A hexagon in the magnetic field B = 0.4

The vertices are (0, 0), (6, 0), (7, 4), (5, 7), (1, 7) and (0, 5). Bound the lowest eigenvalue λ₁ of the continuum (−i∇ − A)², with curl A = B and hard walls.

Bounds, including that on |A|, are rounded outwards (lower ones down, upper ones up). Percentages come from the printed bounds.

The flux is 0.4×43/2π = 2.74 quanta. Take A = B(−0.5y + 1.6, 0.5x − 1.5).

corner | A/B | squared
(0, 0) | (1.6, −1.5) | 4.81
(6, 0) | (1.6, 1.5) | 4.81
(7, 4) | (−0.4, 2) | 4.16
(5, 7) | (−1.9, 1) | 4.61
(1, 7) | (−1.9, −1) | 4.61
(0, 5) | (−0.9, −1.5) | 3.06

So |A| ≤ 2.2B, and by the triangle inequality no √λₙ moves faster than 2.2 per unit of B. If the bound so carried for level n exceeds Ritz value n − 1, Lehmann–Goerisch restores tight lower bounds below n. Each step thus spends at least one level. At B = 0, where Lehmann–Goerisch starts the chain from Liu's bound on a higher level, 0.44203 ≤ λ₁ ≤ 0.44205. Each row carries one bound to the next field, checks it against the Ritz value below it, and encloses λ₁ there.

at the old B | new B | carried bound | Ritz | λ₁
λ₁₄ ≥ 5.307 | 0.038 | (√5.307 − 0.0836)² ≥ 4.928 | λ₁₃ ≤ 4.904 | 0.4430 to 0.4431
λ₁₃ ≥ 4.867 | 0.07 | (√4.867 − 0.0704)² ≥ 4.561 | λ₁₂ ≤ 4.536 | 0.4455 to 0.4456
λ₁₂ ≥ 4.509 | 0.12 | (√4.509 − 0.11)² ≥ 4.053 | λ₁₁ ≤ 4.029 | 0.4522 to 0.4523
λ₁₁ ≥ 4.011 | 0.144 | (√4.011 − 0.0528)² ≥ 3.802 | λ₁₀ ≤ 3.774 | 0.4567 to 0.4568
λ₁₀ ≥ 3.746 | 0.156 | (√3.746 − 0.0264)² ≥ 3.644 | λ₉ ≤ 3.623 | 0.4592 to 0.4593
λ₉ ≥ 3.612 | 0.19 | (√3.612 − 0.0748)² ≥ 3.333 | λ₈ ≤ 3.306 | 0.4675 to 0.4676
λ₈ ≥ 3.296 | 0.27 | (√3.296 − 0.176)² ≥ 2.687 | λ₇ ≤ 2.672 | 0.4930 to 0.4932
λ₇ ≥ 2.664 | 0.304 | (√2.664 − 0.0748)² ≥ 2.425 | λ₆ ≤ 2.415 | 0.5064 to 0.5065
λ₆ ≥ 2.394 | 0.332 | (√2.394 − 0.0616)² ≥ 2.207 | λ₅ ≤ 2.192 | 0.5185 to 0.5186
λ₅ ≥ 2.183 | 0.4 | (√2.183 − 0.1496)² ≥ 1.763 | λ₄ ≤ 1.682 | 0.551784 to 0.551796

After 10 steps with 601 quintic functions (2.8 s), 0.551784 ≤ λ₁ ≤ 0.551796, a width of 0.011% of the magnetic shift, which is about 0.551796 − 0.44203 = 0.109766. Also 0.8882 ≤ λ₂ ≤ 0.8883 and 1.398 ≤ λ₃ ≤ 1.399. The Landau bound λ₁ ≥ B reaches 72% of λ₁, and the diamagnetic bound, which is the field-free 0.44203, reaches 80%. Uncertified, the field-free state has the position covariance C ≈ [1.38, −0.02; −0.02, 1.52], so its shift B² det C/tr C ≈ 0.116 in the best linear gauge is 1.06 times the true one.